Ising network of seven spins with a mode that stretches one bond and shortens another

With Pauli matrices X, Y, Z, and no cut-off on the quanta, whose energy is the unit,
H = h + a†a + gV(a + a†), g = 0.5,
h = 0.5(X₁ + X₂ + X₃ + X₄ + X₅ + X₆ + X₇) + 0.5(Z₁Z₂ + Z₂Z₃ + Z₂Z₄ + Z₂Z₇ + Z₃Z₄ + Z₄Z₅ + Z₅Z₆ + Z₆Z₇),
V = −Z₂Z₇ + Z₅Z₆.
Enclose the lowest energy E.

Bounds are rounded outwards (lower ones down, upper ones up). Gaps come from the printed numbers.

h has the lowest level −4.3649. With |A|² = A†A, dropping |a + gV|² leaves h − 0.25V² ≥ −4.858, where
V² = 2 − 2Z₂Z₅Z₆Z₇.
The bound ignores the commutators
C = [h, V] = i(Y₂Z₇ + Z₂Y₇ − Y₅Z₆ − Z₅Y₆),
D = [V, C] = −2(X₂ + X₅ + X₆ + X₇),
C†C = 4 + 2(X₂X₇ + X₅X₆) − 2(Y₂Y₅Z₆Z₇ + Y₂Z₅Y₆Z₇ + Z₂Y₅Z₆Y₇ + Z₂Z₅Y₆Y₇).

Eigenstates have ⟨[H, Va]⟩ = ⟨(C − V)a − gV²⟩ = 0. Adding cg times this and its adjoint turns the square into |a + g(1 − c)V − gcC|², and leaves h − g²[(1 + c²)V² − c(1 − c)D + c²C†C]. Its lowest level, a lower bound on E for any c, is at least −4.739 at c = 0.1, −4.707 at 0.15, −4.692 at 0.2, −4.693 at 0.25 and −4.712 at 0.3 (near the best of eleven values tried, 60 ms in all). For c = 0.2 the operator is
h − 0.26V² + 0.04D − 0.01C†C = −0.56 + 0.5(X₁ + X₃ + X₄) + 0.42(X₂ + X₅ + X₆ + X₇) + 0.5(Z₁Z₂ + Z₂Z₃ + Z₂Z₄ + Z₂Z₇ + Z₃Z₄ + Z₄Z₅ + Z₅Z₆ + Z₆Z₇) − 0.02(X₂X₇ + X₅X₆) + 0.02(Y₂Y₅Z₆Z₇ + Y₂Z₅Y₆Z₇ + Z₂Y₅Z₆Y₇ + Z₂Z₅Y₆Y₇) + 0.52Z₂Z₅Z₆Z₇.

The adiabatic bound works with the coordinate q = (a + a†)/2 instead. The zero-point energy of an oscillator of frequency κ gives a†a ≥ (1 − κ²)q² − (1 − κ)/2, and what is left can be minimized at each q. The lowest level of h + qV is concave in q, so it lies above its chords, and its slope is at most 2 in size. At q = −1.2, −1, …, 1.2 it is at least −5.614, −5.282, −4.979, −4.72, −4.526, −4.407, −4.365, −4.397, −4.507, −4.699, −4.96, −5.266, −5.602. With κ = 0.35 the worst piece is −3.767 + 1.515q + 0.8775q² − 0.325, at q ≈ −0.863, so E ≥ −4.746. A finer and wider grid gives −4.743 at κ = 0.35, and a coherent state at q = −0.15 gives E ≤ −4.366.

Ritz gives −4.512 with 1 quantum, −4.557 with 2, −4.57548 with 4 and −4.5764082 with 8. From below, E ≥ x if every 128×128 pivot Fₙ = h + n − x − (n + 1)g²VFₙ₊₁⁻¹V is positive, where a completed square shows Fₙ ≥ n/2 for large n. With that and Ritz at 17 quanta, E is in [−4.5764085, −4.5764084] (0.3 s). Relative to the shift from h's level (≈ 0.212) the gaps are 133% (square), 55% (commutator) and 79% (adiabatic).

uncertified means | h | V² | D | C†C
lowest level at c = 0 | −4.26 | 2.40 | 6.20 | 5.30
at c = 0.2 | −4.24 | 2.45 | 5.90 | 5.07
Ritz state, with ⟨a†a⟩ ≈ 0.22 | −4.13 | 2.30 | 5.40 | 6.34

As g varies, with the lower bounds on the left:
g | square | commutator (c) | adiabatic (κ) | E | coherent state
0.125 | −4.390 | −4.380 (0.2) | −4.386 (0.96) | [−4.374, −4.373] | −4.364
0.25 | −4.468 | −4.427 (0.2) | −4.441 (0.85) | [−4.403, −4.402] | −4.364
0.375 | −4.615 | −4.521 (0.2) | −4.542 (0.65) | [−4.461, −4.460] | −4.364
0.5 | −4.858 | −4.692 (0.2) | −4.743 (0.35) | [−4.577, −4.576] | −4.366
0.75 | −5.742 | −5.492 (0.2) | −5.775 (0.1) | [−5.342, −5.341] | −5.303
1 | −7.250 | −7.057 (0.1) | −7.450 (0.05) | [−6.972, −6.971] | −6.963